Quantum bond vibrations in an acyclic C₁₃H₁₅⁺ skeleton

In a Su–Schrieffer–Heeger model without Coulomb terms, 12 π electrons in all, each of spin ½, move on 13 carbon atoms, bonded along 1–2–3–4–5–6–7–8–9, 3–12–13, 5–10–11. The one-electron matrix h has −t on each of the 12 bonds, and each t is the coordinate of its own untruncated oscillator, with the potential (t − 1)²/κ and the quantum ω. In units of an unstrained bond's hopping, κ = 0.5 and ω = 0.1. Enclose the ground energy E, counted from the free oscillators' zero-point energy.

Bounds are rounded outwards (lower ones down, upper ones up), and both terms of a bond's energy are rounded so as to lower it. The tables' gaps come from the printed numbers.

At t = 1, det(x + h) = x(x − 1)(x + 1)(x¹⁰ − 11x⁸ + 42x⁶ − 66x⁴ + 39x² − 7). The occupied Hückel levels are −2.151, −1.797, −1.463, −1.000, −0.825, −0.567, which before rounding give −15.607. A Lewis structure that doubles 2–3, 4–5, 6–7, 8–9, 10–11, 12–13, at t = 1.5, gives E ≤ −6·2.5 = −15.

At any geometry the electrons' energy is at least −tr|X| − μ, with X = h − μ, and tr|X| ≤ tr(A + XA⁻¹X)/2 for every matrix A > 0. That is quadratic in the t's, so H lies above a set of softened harmonic oscillators. For μ = 0 and a diagonal A, each atom adds −A/2. A bond gains −ct², with c the mean of 1/A on its two atoms, and its ground energy is −c/(1 − κc) + (ω/2)(√(1 − κc) − 1).
A = 1.9, as in McClelland's bound, gives E ≥ −13·0.95 − 12(0.7143 + 0.0071) = −21.0068. Better, take A = 1.4 on the four atoms with one bond, 1.9 on the seven atoms with two bonds and 2.3 on the two atoms with three bonds:
four bonds of type 1–2: c = 165/266, 1 − κc = 367/532, energy −0.8992 − 0.0085
two bonds of type 2–2: c = 10/19, 1 − κc = 14/19, energy −0.7143 − 0.0071
six bonds of type 2–3: c = 210/437, 1 − κc = 332/437, energy −0.6326 − 0.0065
So E ≥ −(4·1.4 + 7·1.9 + 2·2.3)/2 − 4·0.9077 − 2·0.7214 − 6·0.6391 = −20.6582.

From above, relaxing the bonds to t = 1 + κp, with p the bond order, moves the levels to −2.77, −2.34, −1.95, −1.44, −1.20, −0.85, at an elastic cost of 2.756. From the unrounded levels, that determinant gives E ≤ −18.337, and mixing in states with one phonon and one electron–hole pair gives E ≤ −18.368 (20 ms). The unrounded levels' HOMO–LUMO gap goes from 0.567 to 0.848. The tables give upper minus lower bound relative to the upper bound's gain over Hückel, here 2.761. The choice A = |X|, with μ at the Fermi level, makes the inequality exact at one geometry. At the relaxed one its diagonal is 1.34, 1.80, 1.97, 1.63, 1.99, 1.69, 1.68, 1.82, 1.31, 1.80, 1.34, 1.80, 1.34. The first two rows are worked above, and each later bound is a separate certificate with a full matrix A.
A | E ≥ | gap
a number | −21.0068 | 96%
by number of bonds | −20.6582 | 83%
|X| with every t ≈ 1.32 | −18.700 | 12%
|X| at the relaxed geometry | −18.489 | 4.4%
optimized (30 ms) | −18.485 | 4.2%

At the relaxed geometry the comparison potential touches the true one and is convex, so for classical nuclei that geometry is the global minimum (to 10⁻⁶ in energy). The optimized A leaves frequencies of 0.64, 0.66, 0.69, 0.69, 0.71, 0.73, 0.78, 0.81, 0.83, 0.85, 0.86, 0.87 times ω. Against the determinant it loses 0.148, 2.2% of that in the potential's minimum and 97.8% in zero-point energy, while the phonon admixture gains 0.031. Uncertified:
bonds | Hückel p | relaxed t | mean t in the lower bound
1–2, 12–13 | 0.87 | 1.44 | 1.44
2–3, 3–12 | 0.46 | 1.21 | 1.21
3–4 | 0.63 | 1.33 | 1.32
4–5 | 0.58 | 1.30 | 1.29
5–6 | 0.53 | 1.25 | 1.25
5–10 | 0.45 | 1.21 | 1.21
6–7 | 0.73 | 1.38 | 1.38
7–8 | 0.51 | 1.23 | 1.23
8–9 | 0.84 | 1.44 | 1.43
10–11 | 0.87 | 1.45 | 1.44

one change | range of relaxed t | E ≥, relaxed A | E ≥, optimized A | E ≤ | gap
ω = 0.03 | as above | −18.383 | −18.383 | −18.347 | 1.3%
ω = 0.3 | as above | −18.789 | −18.762 | −18.419 | 12%
ω = 0.5 | as above | −19.089 | −19.022 | −18.461 | 20%
ω = 1 | as above | −19.840 | −19.627 | −18.544 | 37%
κ = 0.1 | 1.04 to 1.09 | −16.184 | −16.184 | −16.156 | 5.1%
κ = 0.2 | 1.09 to 1.18 | −16.760 | −16.759 | −16.707 | 4.7%
κ = 0.3 | 1.13 to 1.26 | −17.336 | −17.334 | −17.259 | 4.5%
κ = 1.2 | 1.46 to 2.10 | unstable | −22.529 | −22.288 | 3.6%
κ = 1.5 | 1.53 to 2.39 | unstable | −24.281 | −23.986 | 3.5%